Sturmian bounds for LiH₆⁸⁺ as a centred hexagon

Nucleus 1 (charge 3) is at (0,0,0); nuclei 2–7 (charge 1) are at height z = 0, 2.5 from the z axis, at azimuths 0°, 60°, …, 300°. They are held fixed. An electron in ℝ³, at distances r₁, …, r₇ from them, has H = −½Δ − 3/r₁ − 1/r₂ − … − 1/r₇ in atomic units. We enclose its ground energy E.

Bounds are rounded outwards (lower ones down, upper ones up), and the ratios Mv/v up for E's lower bound and down for its upper one. Gaps and percentages of −E come from the printed bounds.

The point group D₆h makes the sites within {2–7} equivalent. The table gives the distances Rᵢⱼ, the potential of the other charges Zⱼ, and ⟨H⟩ (rounded up) in each nucleus's own 1s orbital. Distances, overlaps and matrices are shown rounded, but used unrounded.
site | to 1 | to 2 | to 3 | to 4 | to 5 | to 6 | to 7 | Σ Zⱼ/Rᵢⱼ | 1s energy
1 | 0 | 2.5 | 2.5 | 2.5 | 2.5 | 2.5 | 2.5 | 2.40 | −6.89
2 | 2.5 | 0 | 2.5 | 4.33 | 5 | 4.33 | 2.5 | 2.66 | −3.11
Site 1 gives E ≤ −6.89, and merging all 9 units of charge gives E ≥ −40.5.

In the inner product of −½Δ + k²/2, k/rᵢ = Σₙ Pᵢₙ/n, where Pᵢₙ projects on the n² Sturmians of shell n about site i (hydrogen orbitals, all with exponent k). So H ≥ −k²/2 exactly when K = Σ ZᵢPᵢₙ/n is at most k (Birman–Schwinger). Past shell N, replacing 1/n by 1/(N+1) raises K and gives a lower bound on E, while replacing it by 0 gives an upper bound. As Σₙ Pᵢₙ = 1, either leaves a finite matrix.

For N = 1, K ≤ 4.5 + ½Σ ZᵢPᵢ₁, and that sum's nonzero eigenvalues are those of Mᵢⱼ = S(Rᵢⱼ)Zⱼ, with the overlap S(R) = (1+kR)e^(−kR). For a positive v, the top one lies between the least and greatest (Mv)ᵢ/vᵢ (Collatz–Wielandt). At k = 6.1, S(2.5) = 3.9×10⁻⁶ and the rest are under 0.0005. With v = 1 the greatest ratio is 3.001. So K ≤ 4.5 + 3.001/2 ≤ 6.1, and E ≥ −18.605.
For the upper bound, K ≥ Σ ZᵢPᵢ₁. At k = 2.95, S(2.5) = 0.0052 and the rest are under 0.0005. With v = 1 on {1} alone the least ratio is 3.000. So K reaches 3.000 ≥ 2.95, and E ≤ −4.35125.

For N = 2, K ≤ 3 + Σ Zᵢ(2Pᵢ₁/3 + Pᵢ₂/6). The ground state is positive, hence symmetric, which leaves 5 functions: the 1s, the 2s and the 2p that points away from the centroid, each summed over equivalent sites and divided by the root of their number. With w = kR, overlaps along a bond are e^(−w) times −2w²/3 (1s, 2s), 1+w−2w²/3+w³/3 (2s, 2s), 2w(1+w)/3 (1s, facing 2p), w(1+w−w²)/3 (2s, facing 2p), 1+w−w³/3 (parallel 2pσ) and 1+w+w²/3 (2pπ). At k = 5.1, let G be the Gram matrix, and d be 5.1 − 3 divided by 2Zᵢ/3 or Zᵢ/6. Then G ≤ diag(d) proves K ≤ k.
G | 1s on 1 | 2s on 1 | 1s on 2–7 | 2s on 2–7 | 2p on 2–7 | d
1s on 1 | 1.000 | 0.000 | 0.0001 | −0.001 | −0.001 | 1.05
2s on 1 | 0.000 | 1.000 | −0.001 | 0.004 | 0.004 | 4.2
1s on 2–7 | 0.0001 | −0.001 | 1.000 | −0.001 | −0.0003 | 3.15
2s on 2–7 | −0.001 | 0.004 | −0.001 | 1.003 | 0.002 | 12.6
2p on 2–7 | −0.001 | 0.004 | −0.0003 | 0.002 | 1.001 | 12.6
diag(d) − G has the positive pivots 0.0500, 3.20, 2.15, 11.6 and 11.6, so E ≥ −13.005.

More shells, with k tuned, give these bounds in interval arithmetic. Only functions invariant under D₆h are needed, as the ground state is positive.
N | functions | tail 9/(N+1) | lower | upper | gap/(−E) | time
1 | 2 | 9/2 | −18.1 | −4.5 | 198% | 30 ms
2 | 5 | 3 | −12.6 | −4.5 | 118% | 20 ms
3 | 11 | 9/4 | −10.2 | −4.6 | 82% | 10 ms
4 | 19 | 9/5 | −8.83 | −4.96 | 56% | 30 ms
6 | 46 | 9/7 | −7.61 | −6.02 | 23% | 30 ms
8 | 92 | 1 | −7.23 | −6.47 | 11% | 40 ms
12 | 257 | 9/13 | −7.02 | −6.74 | 4.1% | 0.2 s
16 | 552 | 9/17 | −6.96 | −6.82 | 2.0% | 0.7 s
20 | 1013 | 3/7 | −6.931 | −6.856 | 1.1% | 2.8 s
From N = 12 to 20 the gap falls like N^−2.6. At N = 20 the printed upper bound still doesn't beat site 1's single orbital, −6.89. An uncertified Ritz calculation in 310 Gaussians gives −6.900.

A cut only misprices the weight beyond it. Here, uncertified, are the N = 20 trial state's weights ⟨Pᵢₙ⟩ in percent, the Gaussians' ⟨1/rᵢ⟩ = −∂E/∂Zᵢ, and the same derivative of the N = 2 lower bound.
site | n=1 | 2 | 3 | 4 | 5 | 6 | 7 | 8 | n>8 | ⟨1/rᵢ⟩ | at N=2
1 | 94.8 | 5.1 | 0.1 | <0.1 | <0.1 | <0.1 | <0.1 | <0.1 | <0.1 | 3.00 | 5.00
2 | <0.1 | <0.1 | 0.5 | 3.3 | 11.9 | 20.9 | 16.8 | 9.3 | 37.3 | 0.400 | 1.67
So ⟨−½Δ⟩ ≈ −6.900 + 3×3.00 + 6×0.400 ≈ 4.5. Cutting only some sites from 16 shells to 2 drops the lower bound from −6.954 to −12.51 for {2–7} (81% of −E) and −6.954 for {1} (the same to these digits).

Taking one nucleus away, with the others fixed, releases its repulsion less the rise in E:
removed | N | new E | repulsion lost | net energy released
1 | 16 | [−2.2150, −2.2110] | 7.2 | [2.480, 2.559]
2 | 11 | [−6.63, −6.33] | [2.661, 2.662] | [2.06, 2.44]
Losing nucleus 1 provably releases most among these.